When does the well e^(−r) − r e^(−3r) first bind in the s wave? Pointwise and averaged bounds

Take H = −∇² − g v(r) (ħ = 1, mass ½) in the continuum in three dimensions, with v(r) = e^(−r) − r e^(−3r). Bound states with ℓ = 0 appear at g = g₁, g₂, …. Write the radial function at zero energy as f/r, and bound g₁ by iterating from f₀ = 1 − e^(−r). Compare the start 1 − e^(−2r), and the case of v multiplied by e^(−r).

Bounds are rounded outwards (lower ones down, upper ones up), and Temple's parameter ρ is rounded down. Errors and gaps come from the printed numbers.

Let h = Gf be the bounded solution of −h″ = v f with h(0) = 0. G has a positive kernel and eigenvalues 1/gⱼ, so g₁ lies between the extremes of f/Gf for any positive f (Collatz–Wielandt). Put fₙ₊₁ = Gfₙ.

v f₀ = e^(−r) − e^(−2r) − r e^(−3r) + r e^(−4r)
f₁ = 611/864 − e^(−r) + e^(−2r)/4 + (2/27 + r/9)e^(−3r) − (1/32 + r/16)e^(−4r)
f₀/f₁ has its minimum 1/(611/864) = 864/611 ≈ 1.4141 at r = ∞, and has its maximum, from the slopes, 1/(65/144) = 144/65 ≈ 2.2154 at r = 0.
v f₁ = 611e^(−r)/864 − e^(−2r) + (1/4 − 611r/864)e^(−3r) + (2/27 + 10r/9)e^(−4r) − (1/32 + 5r/16)e^(−5r) − (2r/27 + r²/9)e^(−6r) + (r/32 + r²/16)e^(−7r)
f₂ = 65085673/140026320 − 611e^(−r)/864 + e^(−2r)/4 + (287/11664 + 611r/7776)e^(−3r) − (17/432 + 5r/72)e^(−4r) + (1/160 + r/80)e^(−5r) + (7/5832 + r/243 + r²/324)e^(−6r) − (13/38416 + 15r/10976 + r²/784)e^(−7r)
f₁/f₂ has its minimum (611/864)/(65085673/140026320) ≈ 1.5214 at r = ∞, and has its maximum, from the slopes, (65/144)/(1860769/6667920) = 3009825/1860769 ≈ 1.6175 at r = 0. Then f₃ and f₄ are found in the same way, but not written out.

G is symmetric, so aᵢ₊ⱼ = ∫₀^∞ v fᵢ fⱼ dr depends only on i + j, and each aₖ/aₖ₊₁ is a Rayleigh quotient above g₁.
a₀ = 1 − 1 + 1/3 − 1/9 + 1/8 − 1/25 = 553/1800 ≈ 0.3072222
a₁ ≈ 0.1965636, a₀/a₁ ≈ 1.562966
a₂ ≈ 0.1265826, a₁/a₂ ≈ 1.552848
a₃ ≈ 0.08160891, a₂/a₃ ≈ 1.551088
a₄ ≈ 0.05262472, a₃/a₄ ≈ 1.550771

Temple's inequality needs a number ρ ≤ g₂. Here Tr G = ∫ r v dr = 25/27 ≈ 0.92593, so g₁ ≤ a₁/a₂ ≤ 1.553 gives g₂ ≥ 1/(25/27 − 1/1.553) ≥ 3.54. With ρ = 3.54, g₁ ≥ (ρaₖ₊₁ − aₖ)/(ρaₖ₊₂ − aₖ₊₁) if the numerator is positive, and k = 0 gives about 0.388613/0.251539. The row for fₙ gives the extremes of fₙ₋₁/fₙ, and then Temple's lower and Rayleigh's upper bound from the unrounded moments up to a₂ₙ, each pair with its relative gap.

iterate | least ratio | greatest | gap/g₁ | Temple | Rayleigh | gap/g₁
f₁ | 1.41 | 2.22 | 52% | 1.5449 | 1.5529 | 0.52%
f₂ | 1.521 | 1.618 | 6.3% | 1.55052 | 1.550772 | 0.016%
f₃ | 1.5449 | 1.562 | 1.1% | 1.5506943 | 1.5507027 | 0.00054%
f₄ | 1.5495 | 1.5526 | 0.20% | 1.55070003 | 1.550700314 | 0.000018%

A validated node count gives 1.550700232 < g₁ < 1.550700233, and g₂ ≈ 8.412. Measured from the middle of that interval, the last step divided the least ratio's error by 4.8 and Rayleigh's by 30. Knowing g₂ ≥ 8.41 would raise Temple's bound at f₂ to 1.55069952, and cut its error from 0.012% to 0.000046%.

Starting instead from f₀ = 1 − e^(−2r):
v f₀ = e^(−r) − (1 + r)e^(−3r) + r e^(−5r)
f₁ = 2804/3375 − e^(−r) + (5/27 + r/9)e^(−3r) − (2/125 + r/25)e^(−5r)
f₀/f₁ has its minimum 1/(2804/3375) = 3375/2804 ≈ 1.2036 at r = ∞, and has its maximum, from the slopes, 2/(134/225) = 225/67 ≈ 3.3582 at r = 0.
v f₁ = 2804e^(−r)/3375 − e^(−2r) − 2804r e^(−3r)/3375 + (5/27 + 10r/9)e^(−4r) − (2/125 + 152r/675 + r²/9)e^(−6r) + (2r/125 + r²/25)e^(−8r)
f₂ = 21000667/37324800 − 2804e^(−r)/3375 + e^(−2r)/4 + (5608/91125 + 2804r/30375)e^(−3r) − (5/108 + 5r/72)e^(−4r) + (2219/729000 + 101r/12150 + r²/324)e^(−6r) − (31/256000 + 9r/16000 + r²/1600)e^(−8r)
f₁/f₂ has its minimum (2804/3375)/(21000667/37324800) ≈ 1.4766 at r = ∞, and has its maximum, from the slopes, (134/225)/(21443/62208) = 926208/536075 ≈ 1.7278 at r = 0.
a₀ = 1 − 2/3 − 1/9 + 1/5 + 2/25 − 1/49 = 5312/11025 ≈ 0.4818141
a₁ = 5734351/19440000 ≈ 0.2949769, a₀/a₁ ≈ 1.633396
a₂ ≈ 0.1884841, a₁/a₂ ≈ 1.564996
So a₁/a₂ gives g₁ ≤ 1.565, an error of 0.92% instead of 0.14%, and f₁/f₂ lies between 1.476 and 1.73, a gap of 16% instead of 6.3%.

For v multiplied by e^(−r), from f₀ = 1 − e^(−r):
v f₀ = e^(−2r) − e^(−3r) − r e^(−4r) + r e^(−5r)
f₁ = 4451/36000 − e^(−2r)/4 + e^(−3r)/9 + (1/32 + r/16)e^(−4r) − (2/125 + r/25)e^(−5r)
f₀/f₁ has an interior minimum just above 6.34 at r ≈ 0.51, and has its maximum 1/(4451/36000) = 36000/4451 ≈ 8.0881 at r = ∞. Then f₂ is found in the same way, but not written out.
a₀ = 1/2 − 2/3 + 1/4 − 1/16 + 2/25 − 1/36 = 263/3600 ≈ 0.07305556
a₁ ≈ 0.0109589775, a₀/a₁ ≈ 6.666275
a₂ ≈ 0.00164825281, a₁/a₂ ≈ 6.648845
a₃ ≈ 0.000247993444, a₂/a₃ ≈ 6.646356
a₄ ≈ 0.0000373150491, a₃/a₄ ≈ 6.645936
Tr G = 7/32 = 0.21875 and g₁ ≤ a₁/a₂ ≤ 6.649 allow ρ = 14.6. Temple's quotient at f₂ is about 0.00197245/0.000296806, so the moments give 6.64558 ≤ g₁ ≤ 6.645937, while f₁/f₂ lies between 6.576 and 6.77. These gaps are 0.0054% and 2.9% of the node count's g₁ ≈ 6.6458.